Anticommuting sets for the transverse-field Ising model on an infinite decorated chain of three sites per cell

Each site has a spin ½ with Pauli matrices X, Y, Z, and a string is a product of these. H is the sum of h over all shifts of the site numbers by multiples of 3. Enclose the ground-state energy per cell, e₀, for
  (a) h = −2Z₁Z₂ − 2Z₁Z₃ − 2Z₁Z₅ − Z₂Z₄ − Z₂Z₅ − 2Z₃Z₅ − 2X₁ − X₂ − 2X₃
  (b) h = −2Z₁Z₂ − 2Z₁Z₃ − 2Z₁Z₅ − 2Z₂Z₄ − 2Z₂Z₅ − 2Z₃Z₅ − 3X₁ − 3X₂ − 3X₃
  (c) h = −4Z₁Z₂ − 4Z₁Z₃ − Z₁Z₅ − Z₂Z₄ − Z₂Z₅ − Z₃Z₅ − 2X₁ − X₂ − X₃

Bounds are rounded outwards (lower ones down, upper ones up). Percentages come from the rounded numbers as printed.

(a) Giving each term its own lowest eigenvalue, e₀ ≥ −15. After averaging the state over shifts, a string and its shifts have the same mean. These terms anticommute:
  Z₁Z₂ with X₁, X₂
  Z₁Z₃ with X₁, X₃
  Z₁Z₅ with X₁, X₅
  Z₂Z₄ with X₂, X₄
  Z₂Z₅ with X₂, X₅
  Z₃Z₅ with X₃, X₅
A sum Σ aP of mutually anticommuting strings squares to Σ a², so it is at least −√(Σ a²). Splitting the terms into such groups,
  −2X₁ − 2Z₁Z₂ ≥ −√(4 + 4) = −2√2
  −2X₃ − 2Z₁Z₃ ≥ −√(4 + 4) = −2√2
  −X₅ − 2Z₁Z₅ ≥ −√(1 + 4) = −√5
  −Z₂Z₄ − Z₂Z₅ − 2Z₃Z₅ ≥ −4 (term by term)
and e₀ ≥ −4 − 4√2 − √5 ≥ −11.8930.

Putting a = ⟨P⟩ gives Σ⟨P⟩² ≤ 1 on any such set. These inequalities can be added with weights, even where the sets overlap. The weighted sets
  2 × {Z₁Z₂, X₁}
  2 × {Z₁Z₃, X₃}
  1 × {Z₂Z₄, X₂}
  2 × {Z₁Z₅, X₁}
  1 × {Z₂Z₅, X₂}
  2 × {Z₃Z₅, X₃}
add up to 2⟨Z₁Z₂⟩² + 2⟨Z₁Z₃⟩² + 2⟨Z₁Z₅⟩² + ⟨Z₂Z₄⟩² + ⟨Z₂Z₅⟩² + 2⟨Z₃Z₅⟩² + 4⟨X₁⟩² + 2⟨X₂⟩² + 4⟨X₃⟩² ≤ 10. By Cauchy–Schwarz, with each squared coupling divided by its coefficient in that sum,
  ⟨h⟩² ≤ 10·(4/2 + 4/2 + 4/2 + 1 + 1 + 4/2 + 4/4 + 1/2 + 4/4) = 125,
so e₀ ≥ −5√5 ≥ −11.1804.

For an upper bound, take these blocks side by side (unnormalized, with Z = 1 on ↑), repeated every three sites:
  |↑⟩ + 7|↓⟩ on site 1, with ⟨X₁⟩ = 7/25, ⟨Z₁⟩ = −24/25
  |↑↓⟩ + 4|↓↓⟩ on sites 3 and 5, with ⟨X₃⟩ = 8/17, ⟨Z₃⟩ = −15/17, ⟨X₅⟩ = 0, ⟨Z₅⟩ = −1, ⟨Z₃Z₅⟩ = 15/17
A term's mean is the product of its parts' means in the blocks. This gives ⟨h⟩ = −2·(−24/25)·(−1) − 2·(−24/25)·(−15/17) − 2·(−24/25)·(−1) − (−1)·(−24/25) − (−1)·(−1) − 2·(15/17) − 2·(7/25) − 2·(8/17) = −10.76.

Hence −11.1804 ≤ e₀ ≤ −10.76, a gap of 3.9% of the trial energy's depth below the spectrum's mean (at 0). A ring of 12 sites gives −10.824 (uncertified).

(b) Term by term, e₀ ≥ −21. Grouping the terms,
  −3X₁ − 2Z₁Z₂ ≥ −√(9 + 4) = −√13
  −3X₂ − 2Z₂Z₄ ≥ −√(9 + 4) = −√13
  −3X₃ − 2Z₁Z₃ ≥ −√(9 + 4) = −√13
  −2Z₁Z₅ − 2Z₂Z₅ − 2Z₃Z₅ ≥ −6 (term by term)
and e₀ ≥ −6 − 3√13 ≥ −16.8167.

The weighted sets
  1 × {Z₁Z₂, X₁}
  1 × {Z₁Z₃, X₃}
  1 × {Z₂Z₄, X₂}
  1 × {Z₁Z₅, X₁}
  1 × {Z₂Z₅, X₂}
  1 × {Z₃Z₅, X₃}
add up to ⟨Z₁Z₂⟩² + ⟨Z₁Z₃⟩² + ⟨Z₁Z₅⟩² + ⟨Z₂Z₄⟩² + ⟨Z₂Z₅⟩² + ⟨Z₃Z₅⟩² + 2⟨X₁⟩² + 2⟨X₂⟩² + 2⟨X₃⟩² ≤ 6. By Cauchy–Schwarz,
  ⟨h⟩² ≤ 6·(4 + 4 + 4 + 4 + 4 + 4 + 9/2 + 9/2 + 9/2) = 225,
so e₀ ≥ −15.

For an upper bound, take these blocks side by side, repeated every three sites:
  5|↑⟩ + |↓⟩ on site 1, with ⟨X₁⟩ = 5/13, ⟨Z₁⟩ = 12/13
  7|↑⟩ + |↓⟩ on site 2, with ⟨X₂⟩ = 7/25, ⟨Z₂⟩ = 24/25
  3|↑⟩ + |↓⟩ on site 3, with ⟨X₃⟩ = 3/5, ⟨Z₃⟩ = 4/5
This gives ⟨h⟩ = −2·(12/13)·(24/25) − 2·(12/13)·(4/5) − 2·(12/13)·(24/25) − 2·(24/25)·(12/13) − 2·(24/25)·(24/25) − 2·(4/5)·(24/25) − 3·(5/13) − 3·(7/25) − 3·(3/5) ≤ −13.9668.

Hence −15 ≤ e₀ ≤ −13.9668, a gap of 7.4% of the trial energy's depth below the spectrum's mean (at 0). A ring of 12 sites gives −13.993.

(c) Term by term, e₀ ≥ −16. Grouping the terms,
  −2X₁ − 4Z₁Z₂ ≥ −√(4 + 16) = −2√5
  −X₂ − Z₂Z₄ ≥ −√(1 + 1) = −√2
  −X₃ − 4Z₁Z₃ ≥ −√(1 + 16) = −√17
  −Z₁Z₅ − Z₂Z₅ − Z₃Z₅ ≥ −3 (term by term)
and e₀ ≥ −3 − √2 − 2√5 − √17 ≥ −13.0095.

The weighted sets
  3 × {Z₁Z₂, X₁}
  1 × {Z₁Z₂, X₂}
  2 × {Z₁Z₃, X₁}
  2 × {Z₁Z₃, X₃}
  1 × {Z₂Z₄, X₂}
  1 × {Z₁Z₅, X₁}
  1 × {Z₂Z₅, X₂}
  1 × {Z₃Z₅, X₃}
add up to 4⟨Z₁Z₂⟩² + 4⟨Z₁Z₃⟩² + ⟨Z₁Z₅⟩² + ⟨Z₂Z₄⟩² + ⟨Z₂Z₅⟩² + ⟨Z₃Z₅⟩² + 6⟨X₁⟩² + 3⟨X₂⟩² + 3⟨X₃⟩² ≤ 12. By Cauchy–Schwarz,
  ⟨h⟩² ≤ 12·(16/4 + 16/4 + 1 + 1 + 1 + 1 + 4/6 + 1/3 + 1/3) = 160,
so e₀ ≥ −4√10 ≥ −12.6492.

For an upper bound, start from the uniform mixture with Z₁Z₂ = Z₁Z₃ = Z₂Z₄ = 1, repeated every three sites. With c = cos θ and s = sin θ, U = exp(iθG/2) has U†PU = cP + i·sPG if P anticommutes with G. Apply U, with all its repeats, in turn for
  G = Y₁Z₂, c₁ = 40/41, s₁ = −9/41
  G = Z₁Y₃, c₂ = 40/41, s₂ = −9/41
Only products of the fixed strings have nonzero means in the starting state, so ⟨Z₁Z₂⟩ = ⟨Z₁Z₅⟩ = ⟨Z₂Z₄⟩ = c₁ = 40/41, ⟨Z₁Z₃⟩ = c₁c₂ = 1600/1681, ⟨Z₂Z₅⟩ = 1, ⟨Z₃Z₅⟩ = c₂ = 40/41, ⟨X₁⟩ = −s₁c₂ = 360/1681, ⟨X₂⟩ = 0, ⟨X₃⟩ = −c₁s₂ = 360/1681. This gives ⟨h⟩ = −4·(40/41) − 4·(1600/1681) − 40/41 − 40/41 − 1 − 40/41 − 2·(360/1681) − 360/1681 ≤ −12.2790.

Hence −12.6492 ≤ e₀ ≤ −12.2790, a gap of 3.0% of the trial energy's depth below the spectrum's mean (at 0). A ring of 12 sites gives −12.357.